A sum of squares for ten Majorana fermions with eight couplings

The γᵢ are Hermitian, with γᵢγⱼ + γⱼγᵢ = 2δᵢⱼ, and act on 32 states, of both fermion parities. A string is a Hermitian product such as iγ₁γ₂, and squares to 1. Enclose the lowest eigenvalue E₀ of
  (a) H = −iγ₂γ₃ − iγ₂γ₆ + γ₁γ₃γ₇γ₁₀ − γ₁γ₇γ₈γ₁₀ + γ₂γ₄γ₆γ₉ − γ₃γ₄γ₅γ₆ − γ₃γ₆γ₇γ₉ − γ₃γ₇γ₈γ₉
  (b) H = −3iγ₂γ₃ − iγ₂γ₆ − γ₁γ₃γ₇γ₁₀ − 3γ₁γ₇γ₈γ₁₀ − 4γ₂γ₄γ₆γ₉ + 4γ₃γ₄γ₅γ₆ − 2γ₃γ₆γ₇γ₉ − γ₃γ₇γ₈γ₉

Bounds are rounded outwards (lower ones down, upper ones up). Unless stated otherwise, percentages come from the rounded numbers as printed.

(a) Giving each term its own lowest eigenvalue, E₀ ≥ −8. The aim is to write the energy as a constant plus squares A†A, whose means cannot be negative. Take
  A₁ = 7 + 4γ₁γ₃γ₇γ₁₀ − 6γ₁γ₇γ₈γ₁₀ − 2γ₃γ₆γ₇γ₉ − 2γ₁γ₃γ₉γ₁₀ − 2γ₁γ₆γ₉γ₁₀ − 3γ₁γ₃γ₆γ₈γ₉γ₁₀
    A₁†A₁ = 122 + 64γ₁γ₃γ₇γ₁₀ − 72γ₁γ₇γ₈γ₁₀ − 80γ₃γ₆γ₇γ₉ − 28γ₁γ₃γ₉γ₁₀ − 44γ₁γ₆γ₉γ₁₀ − 24γ₃γ₇γ₈γ₉ − 8γ₁γ₆γ₇γ₁₀
  A₂ = 10 − 4iγ₂γ₃ − 6iγ₂γ₆ − 6γ₃γ₄γ₅γ₆ − iγ₁γ₂γ₇γ₁₀ + 2γ₁γ₃γ₉γ₁₀ + 3γ₁γ₆γ₉γ₁₀
    A₂†A₂ = 202 − 80iγ₂γ₃ − 120iγ₂γ₆ − 120γ₃γ₄γ₅γ₆ + 40γ₁γ₃γ₉γ₁₀ + 60γ₁γ₆γ₉γ₁₀ + 8γ₁γ₃γ₇γ₁₀ + 12γ₁γ₆γ₇γ₁₀
  A₃ = 4γ₃γ₆γ₇γ₉ + 2γ₆γ₈ + iγ₂γ₆γ₇γ₉ − 3γ₂γ₃γ₄γ₇
    A₃†A₃ = 30 − 16γ₃γ₇γ₈γ₉ − 8iγ₂γ₃ + 24γ₂γ₄γ₆γ₉
Let W = 3A₁†A₁ + 2A₂†A₂ + 10A₃†A₃, and compare it with the energy term by term:
operator | coefficient in W | in 240H
iγ₂γ₃ | 2·(−80) + 10·(−8) = −240 | −240
iγ₂γ₆ | 2·(−120) = −240 | −240
γ₁γ₃γ₇γ₁₀ | 3·64 + 2·8 = 208 | 240
γ₁γ₇γ₈γ₁₀ | 3·(−72) = −216 | −240
γ₂γ₄γ₆γ₉ | 10·24 = 240 | 240
γ₃γ₄γ₅γ₆ | 2·(−120) = −240 | −240
γ₃γ₆γ₇γ₉ | 3·(−80) = −240 | −240
γ₃γ₇γ₈γ₉ | 3·(−24) + 10·(−16) = −232 | −240
γ₁γ₃γ₉γ₁₀ | 3·(−28) + 2·40 = −4 | 0
γ₁γ₆γ₉γ₁₀ | 3·(−44) + 2·60 = −12 | 0
γ₁γ₆γ₇γ₁₀ | 3·(−8) + 2·12 = 0 | 0
1 | 3·122 + 2·202 + 10·30 = 1070 | 0
So 240H = W − 1070 + 32γ₁γ₃γ₇γ₁₀ − 24γ₁γ₇γ₈γ₁₀ − 8γ₃γ₇γ₈γ₉ + 4γ₁γ₃γ₉γ₁₀ + 12γ₁γ₆γ₉γ₁₀. As ⟨W⟩ ≥ 0 and no string's mean exceeds 1 in size, E₀ ≥ (−1070 − 32 − 24 − 8 − 4 − 12)/240 = −115/24 ≥ −4.7917.

For an upper bound, start from the uniform mixture with iγ₂γ₆ = γ₁γ₇γ₈γ₁₀ = 1, iγ₄γ₉ = −1. With c = cos θ and s = sin θ, U = exp(iθG/2) has U†PU = cP + i·sPG if P anticommutes with G. Apply U in turn for
  G = iγ₃γ₈, c₁ = 21/29, s₁ = −20/29
  G = iγ₂γ₃γ₄γ₆γ₇γ₈, c₂ = 21/29, s₂ = 20/29
  G = iγ₁γ₃γ₆γ₈γ₉γ₁₀, c₃ = 12/13, s₃ = −5/13
  G = γ₂γ₃γ₄γ₅, c₄ = 12/13, s₄ = 5/13
Only products of the fixed strings have nonzero means in the starting state, so ⟨iγ₂γ₃⟩ = s₁s₂s₃ = 2000/10933, ⟨iγ₂γ₆⟩ = c₃c₄ = 144/169, ⟨γ₁γ₃γ₇γ₁₀⟩ = s₁c₃c₄ = −2880/4901, ⟨γ₁γ₇γ₈γ₁₀⟩ = c₁c₃ = 252/377, ⟨γ₂γ₄γ₆γ₉⟩ = −c₂ = −21/29, ⟨γ₃γ₄γ₅γ₆⟩ = c₃s₄ = 60/169, ⟨γ₃γ₆γ₇γ₉⟩ = −c₁s₃c₄ = 1260/4901, ⟨γ₃γ₇γ₈γ₉⟩ = s₂c₃c₄ = 2880/4901. This gives ⟨H⟩ = −2000/10933 − 144/169 − 2880/4901 − 252/377 − 21/29 − 60/169 − 1260/4901 − 2880/4901 ≤ −4.2149.

Hence −4.7917 ≤ E₀ ≤ −4.2149, a gap of 14% of the trial energy's depth below the spectrum's mean (at 0). Numerically (uncertified) E₀ ≈ −4.4684, so the lower bound has 56% of the slack. Of the unrounded lower bound's slack in the ground state, in shares rounded to add up, the squares in turn hold 28%, 16%, 8%, and the leftover terms 48%.

(b) Term by term, E₀ ≥ −19. Take
  A₁ = 2 − 9γ₃γ₇γ₈γ₉ − 3iγ₂γ₇γ₈γ₉ + 8γ₂γ₃γ₄γ₆γ₇γ₈
    A₁†A₁ = 158 − 36γ₃γ₇γ₈γ₉ − 54iγ₂γ₃ − 144γ₂γ₄γ₆γ₉
  A₂ = 6 − 12γ₃γ₆γ₇γ₉ + iγ₂γ₇γ₈γ₉ + 9γ₁γ₃γ₆γ₈γ₉γ₁₀
    A₂†A₂ = 262 − 144γ₃γ₆γ₇γ₉ − 216γ₁γ₇γ₈γ₁₀ + 18iγ₁γ₂γ₃γ₆γ₇γ₁₀
  A₃ = 9 − 3iγ₂γ₃ − 2iγ₂γ₆ − 2γ₁γ₃γ₇γ₁₀ + 8γ₃γ₄γ₅γ₆
    A₃² = 162 − 54iγ₂γ₃ − 36iγ₂γ₆ − 36γ₁γ₃γ₇γ₁₀ + 144γ₃γ₄γ₅γ₆ − 8iγ₁γ₂γ₃γ₆γ₇γ₁₀
Let W = 2A₁†A₁ + A₂†A₂ + 2A₃²:
operator | in W | in 72H
iγ₂γ₃ | 2·(−54) + 2·(−54) = −216 | −216
iγ₂γ₆ | 2·(−36) = −72 | −72
γ₁γ₃γ₇γ₁₀ | 2·(−36) = −72 | −72
γ₁γ₇γ₈γ₁₀ | −216 | −216
γ₂γ₄γ₆γ₉ | 2·(−144) = −288 | −288
γ₃γ₄γ₅γ₆ | 2·144 = 288 | 288
γ₃γ₆γ₇γ₉ | −144 | −144
γ₃γ₇γ₈γ₉ | 2·(−36) = −72 | −72
iγ₁γ₂γ₃γ₆γ₇γ₁₀ | 18 + 2·(−8) = 2 | 0
1 | 2·158 + 262 + 2·162 = 902 | 0
So 72H = W − 902 − 2iγ₁γ₂γ₃γ₆γ₇γ₁₀. Thus E₀ ≥ (−902 − 2)/72 = −113/9 ≥ −12.5556.

For an upper bound, start from the uniform mixture with γ₃γ₄γ₅γ₆ = −1, γ₂γ₄γ₆γ₉ = γ₁γ₇γ₈γ₁₀ = 1. Apply U in turn for
  G = iγ₁γ₃γ₆γ₈γ₉γ₁₀, c₁ = 4/5, s₁ = −3/5
  G = γ₃γ₄γ₆γ₉, c₂ = 24/25, s₂ = −7/25
Then ⟨iγ₂γ₃⟩ = −s₂ = 7/25, ⟨iγ₂γ₆⟩ = ⟨γ₁γ₃γ₇γ₁₀⟩ = ⟨γ₃γ₇γ₈γ₉⟩ = 0, ⟨γ₁γ₇γ₈γ₁₀⟩ = c₁ = 4/5, ⟨γ₂γ₄γ₆γ₉⟩ = c₂ = 24/25, ⟨γ₃γ₄γ₅γ₆⟩ = −c₂ = −24/25, ⟨γ₃γ₆γ₇γ₉⟩ = −s₁c₂ = 72/125. This gives ⟨H⟩ = −3·(7/25) − 3·(4/5) − 4·(24/25) + 4·(−24/25) − 2·(72/125) = −12.072.

Hence −12.5556 ≤ E₀ ≤ −12.072, a gap of 4.0% of the trial energy's depth below the spectrum's mean (at 0). Numerically E₀ ≈ −12.3418, so the upper bound has 56% of the slack. The squares hold 20%, 40%, 26%, and the leftover terms 14%.